Bounds on ground-state correlations in the spinless model with two repulsions on the sawtooth chain at n = 3/8

Spinless fermions move on an infinite one-dimensional lattice with sites A and B in each cell. Each cell's bonds, with the far end's cell offset in brackets, are of five types:
  α (base): A–A(1), with t = 1, V = 4
  β (teeth): A–B, B–A(1), with t = 2, V = 4
  γ (farther pairs): A–B(1), B–A(2), with t = 0, V = 3
  δ (farther pairs): B–B(1), with t = 0, V = 3
  ζ (farther pairs): A–A(2), with t = 0, V = 3
Coordination numbers are 8 for A, and 6 for B.

  H = Σ_bonds [−t T_ij + V n_i n_j],

with T_ij = c†_i c_j + h.c. and n_i = c†_i c_i. There are n = 3/8 fermions per site, or 3/4 per cell, and e is the ground-state energy per site. What can be proved about ⟨n(A0) n(A2)⟩ and ⟨T(A0,A1)⟩ and about other local means, in any ground state averaged over the translations and point symmetries of H? Sites are named by position, so B1 is site B of cell 1.

Bounds and proved ranges are rounded outwards (lower ends down, upper ends up). Percentages and ratios come from the printed numbers.

The state's expectation values (moments) have the given density, and obey four more kinds of constraint. Minimizing and maximizing a mean over all symmetric moments that do so is a semidefinite program, whose dual certifies the range.

Positivity: ⟨O†O⟩ ≥ 0 for every O on one bond, and for all linear combinations of the following. Operators are taken from windows: those of radius 0 and 1, counted in bonds, around the sites A0 B0 A1 B1 A2 hold 5 and 13 sites. The largest supplies c_i. That of radius 0 supplies n_i; c†_i c_j; c_i c_j; ñ_i c_j; c†_i c_j c_k. Here a pair i, j is a bond; a triple i, j, k is any three connected sites; ñ_i = n_i − ½. Adjoints are included. Positivity is also imposed for all O on the sites A0 B0 A1 B1 A2. These involve 232 moments and give e ≥ −0.1724.

Energy: a ground state lies below every trial state. Uncorrelated sites, filled at random, have energy 1.6875. A Hartree–Fock state in a quadrupled cell (densities that differ by up to 0.20 on equivalent sites) gives e ≤ −0.1076. Matrix-product states of bond dimension 16 and 40 give e ≤ −0.1242 and −0.1245. So the moments' energy is held below −0.1245.

Stationarity: ⟨[H, O]⟩ = 0 for every number-conserving O. A search among O of low degree gave two independent equations with no new moments, raising the bound to −0.1718. An example follows.
O = c†_i c_j − h.c., with i = B2, j = A2, gives after merging equivalent terms
  −4⟨n(A2)⟩ + 4⟨n(B2)⟩ + ⟨T(A2,B2)⟩ − 2⟨T(A2,A3)⟩ + ⟨T(A1,B2)⟩ + 2⟨T(B1,B2)⟩ − ⟨n(A1) T(A2,B2)⟩ − ⟨n(B1) T(A2,B2)⟩ − 3⟨n(A0) T(A2,B2)⟩ − 3⟨n(B0) T(A2,B2)⟩ = 0.
From the best trial state's unrounded means these terms are about −1.00, 2.00, 0.55, −0.43, −0.04, 0.43, −0.14, −0.20, −0.39 and −0.78, which cancel to two decimals. Without stationarity, the moments found at the lowest and highest ⟨n(A0) n(A2)⟩ make it 0.86 and −0.80.

Stability: the state is a ground state of H − μN for some chemical potential μ, so ⟨O†[H − μN, O]⟩ ≥ 0. This is imposed for linear combinations of one-site operators from the window of radius 0. Since μ is unknown, they have to conserve N. For Hermitian O it is the sum rule ⟨[O, [H, O]]⟩ ≥ 0:
  O = n(A0) gives 4⟨T(A0,B0)⟩ + 2⟨T(A0,A1)⟩ ≥ 0.

The table has the proved ranges as constraints are added, and then as some are weakened again.
constraints | ⟨n(A0) n(A2)⟩ | ⟨T(A0,A1)⟩ | seconds
single bonds and energy | 0.000 to 0.619 | −1.000 to 1.000 | <0.1
positivity and energy | 0.004 to 0.122 | 0.093 to 0.334 | 0.9
+ stationarity | 0.012 to 0.103 | 0.140 to 0.288 | 0.9
+ stability | 0.012 to 0.103 | 0.140 to 0.288 | 0.9
all four, with the mean-field ceiling −0.1076 | 0.008 to 0.111 | 0.124 to 0.300 | 0.9
no energy ceiling | 0.000 to 0.537 | −0.387 to 0.637 | 0.8
no energy ceiling and no stability | 0.000 to 0.563 | −0.654 to 0.640 | 0.8
For ⟨n(A0) n(A2)⟩, stationarity narrows the range by 23%. With no ceiling it is 5.9 times as wide. For ⟨T(A0,A1)⟩, stationarity narrows the range by 39%. With no ceiling it is 6.9 times as wide, and there stability cuts 21% of the range.

With all constraints, the proved ranges are these, beside uncertified values.
mean | bonds apart | proved range | best trial state | mean field
⟨n(A0)⟩ | 0 | 0.224 to 0.303 | 0.250 | 0.245
⟨n(B0)⟩ | 0 | 0.447 to 0.526 | 0.500 | 0.505
⟨T(A0,A1)⟩ | 1 | 0.140 to 0.288 | 0.214 | 0.218
⟨T(A0,B0)⟩ | 1 | 0.472 to 0.568 | 0.546 | 0.547
⟨T(B0,B1)⟩ | 1 | −0.067 to 0.303 | 0.217 | 0.215
⟨T(A0,A2)⟩ | 1 | −0.179 to 0.069 | −0.052 | −0.047
⟨T(A0,B1)⟩ | 1 | −0.135 to 0.069 | −0.036 | −0.032
⟨n(A0) n(A2)⟩ | 1 | 0.012 to 0.103 | 0.057 | 0.059
⟨n(A0) n(B1)⟩ | 1 | 0.058 to 0.160 | 0.118 | 0.124
⟨n(A0) n(B0)⟩ | 1 | 0.026 to 0.086 | 0.047 | 0.046
⟨n(B0) n(B1)⟩ | 1 | 0.131 to 0.274 | 0.228 | 0.236
⟨n(A0) n(A1)⟩ | 1 | 0.019 to 0.096 | 0.052 | 0.048

The ranges prove, for instance, ⟨n(B0)⟩ > ⟨n(A0)⟩, ⟨T(A0,B0)⟩ > ⟨T(A0,A1)⟩, ⟨n(B0) n(B1)⟩ > ⟨n(A0) n(A2)⟩ and ⟨n(B0) n(B1)⟩ > ⟨n(A0) n(B0)⟩. They exclude none of the mean-field values. The energy itself is known to 2.6% of the 1.8120 gained over the uncorrelated sites: −0.1718 ≤ e ≤ −0.1245.